The 1sσ level of NLi⁹⁺ at R = 0.3 bohr

An electron in ℝ³ has H = −½Δ − 7/r_A − 3/r_B in atomic units, with A and B fixed 0.3 apart. In ξ = (r_A+r_B)/0.3 and η = (r_B−r_A)/0.3, 1sσ has axial angular momentum m = 0, no node in ξ and no node in η. We enclose the 1sσ eigenvalue E.

Bounds are rounded outwards (lower ones down, upper ones up). Gaps and percentages come from the printed numbers, unless stated otherwise.

At R = 0 the level is the 1s state of charge 10, at −50. At large R, 1sσ becomes A's n = 1 parabolic state with n₁ = 0, n₂ = 0, at −49/2.

With E = −(200/9)p², 2r_Ar_B(H−E) splits into
X = −∂(ξ²−1)∂ + p²(ξ²−1) − 3ξ on ξ > 1 and Y = −∂(1−η²)∂ + p²(1−η²) − 1.2η on |η| < 1.
Let α be X's lowest eigenvalue, and β Y's lowest. Both grow with p, and they cancel at the p of 1sσ. So any p and λ with α ≥ λ ≥ −β prove E ≥ −(200/9)p², and the reverse inequalities prove the reverse.

For a lower bound take p = 1.255 and λ = −0.7, and put ν = 3/2p = 300/251 and x = 2.51(ξ−1). Expand in Laguerre functions, f = e^(−x/2) Σ cₖLₖ(x). X is the diagonal 5.02(k+1/2) − ν(ν−1) − 3, plus D†D with D = x d/dx + x/2 − 49/251. D†D is a sum of squares that link neighbouring k. Dropping the squares that reach k ≥ 2 can only lower X + 0.7. It leaves a diagonal tail ≥ 10.0 and this form, exact in the proof and rounded here:
−0.02333c₀² + 4.997c₁² + (0.1952c₀ + c₁)².
Gaussian elimination, here and below on the exact form, gives the pivots 0.0148 (c₀), 3.42 (c₁). Each negative one counts an eigenvalue under λ, and with no negative pivot, α ≥ −0.7.

On series Σ (2l+1)uₗPₗ(η) of Legendre polynomials, Y − 0.7 has the form Σ [(2l+1)(l²+l−1.9)uₗ² + 1.2(l+1)(uₗ−uₗ₊₁)² + 1.575025(l+1)(l+2)(uₗ−uₗ₊₂)²/(2l+3)]. Dropping the squares that reach l ≥ 4 leaves a tail ≥ 18.1 and this symmetric 4×4 band matrix:
l | diagonal | to l+1 | to l+2 | pivot
0 | 0.3500 | −1.2 | −1.050 | 0.350
1 | 5.790 | −2.4 | −1.890 | 1.68
2 | 27.55 | −3.6 | – | 2.92
3 | 76.19 | – | – | 37.3
With no negative pivot, β ≥ 0.7 and E ≥ −(200/9)(1.255)² ≥ −35.01.

For an upper bound keep every square, but set the coefficients with k ≥ 2 or l ≥ 4 to zero, which can only raise α and β. At p = 1.245, λ = −0.71 and ν = 100/83, X + 0.71 gives
−0.04677c₀² + 4.933c₁² + (0.2048c₀ + c₁)² + (−0.7952c₁)²,
which is about −0.0048 at (c₀, c₁) = (1, 0), so α < −0.71. Y − 0.71 gives Σ [(2l+1)(l²+l−1.91)uₗ² + 1.2(l+1)(uₗ−uₗ₊₁)² + 1.550025(l+1)(l+2)(uₗ−uₗ₊₂)²/(2l+3)], which is about −1.3 at (u₀, u₁, u₂, u₃) = (16, 4, 1, 0). So β < 0.71 and E < −34.44.

Keeping N Laguerre and L Legendre terms, and tuning p, gives these bounds on E. The spreads are the distances between the two bounds on α, and on β, at the true p.
N | L | α spread | β spread | lower | upper | gap/(−E) | time
0 | 0 | – | – | −89.4 | none | – | 7 ms
2 | 2 | 0.0006 | 1 | −58.5 | −33.8 | 71% | 7 ms
2 | 4 | 0.0006 | 0.008 | −34.84 | −34.72 | 0.35% | 6 ms
2 | 6 | 0.0006 | 4×10⁻⁶ | −34.7392 | −34.7309 | 0.024% | 6 ms
3 | 6 | 3×10⁻⁵ | 4×10⁻⁶ | −34.73318 | −34.73271 | 0.0014% | 6 ms
4 | 8 | 3×10⁻⁶ | 4×10⁻¹⁰ | −34.732850 | −34.732814 | 0.00010% | 10 ms
5 | 8 | 3×10⁻⁷ | 4×10⁻¹⁰ | −34.7328273 | −34.7328231 | 1.2×10⁻⁵% | 8 ms
6 | 8 | 5×10⁻⁸ | 4×10⁻¹⁰ | −34.73282479 | −34.73282418 | 1.8×10⁻⁶% | 8 ms
The first row, with no squares, solves 2p + 1.5/p − 2.25/p² = 4.2. With long cuts but one whole group of squares omitted, the bound is −55.8 without p²(1−η²) (61% too low), −46.8 without 1.2(1−η) (35% too low) and −35.13 without D†D (1.1% too low).

Uncertified, the eigenfunctions of X and Y for 1sσ have ⟨ξ⟩ = 1.425, ⟨ξ²⟩ = 2.210, ⟨η⟩ = 0.441 and ⟨η²⟩ = 0.438. So ⟨1/r_A⟩ = (20/3)(1.425 + 0.441)/(2.210 − 0.438) = 7.02, ⟨1/r_B⟩ = (20/3)(1.425 − 0.441)/(2.210 − 0.438) = 3.70. Their unrounded values give ⟨−½Δ⟩ = 25.5 and, by the virial theorem, dE/dR = 31.

Changing the number of η nodes from 0, cuts that reach a gap of 0.01% before rounding give:
level | ξ, η nodes | p | N | L | E
1sσ | 0, 0 | 1.3 | 3 | 5 | [−34.736, −34.732]
2pσ | 0, 1 | 0.81 | 3 | 5 | [−14.619, −14.617]
3dσ | 0, 2 | 0.51 | 3 | 6 | [−5.7050, −5.7049]
4fσ | 0, 3 | 0.38 | 4 | 6 | [−3.1442, −3.1441]
5gσ | 0, 4 | 0.30 | 5 | 7 | [−2.0044, −2.0043]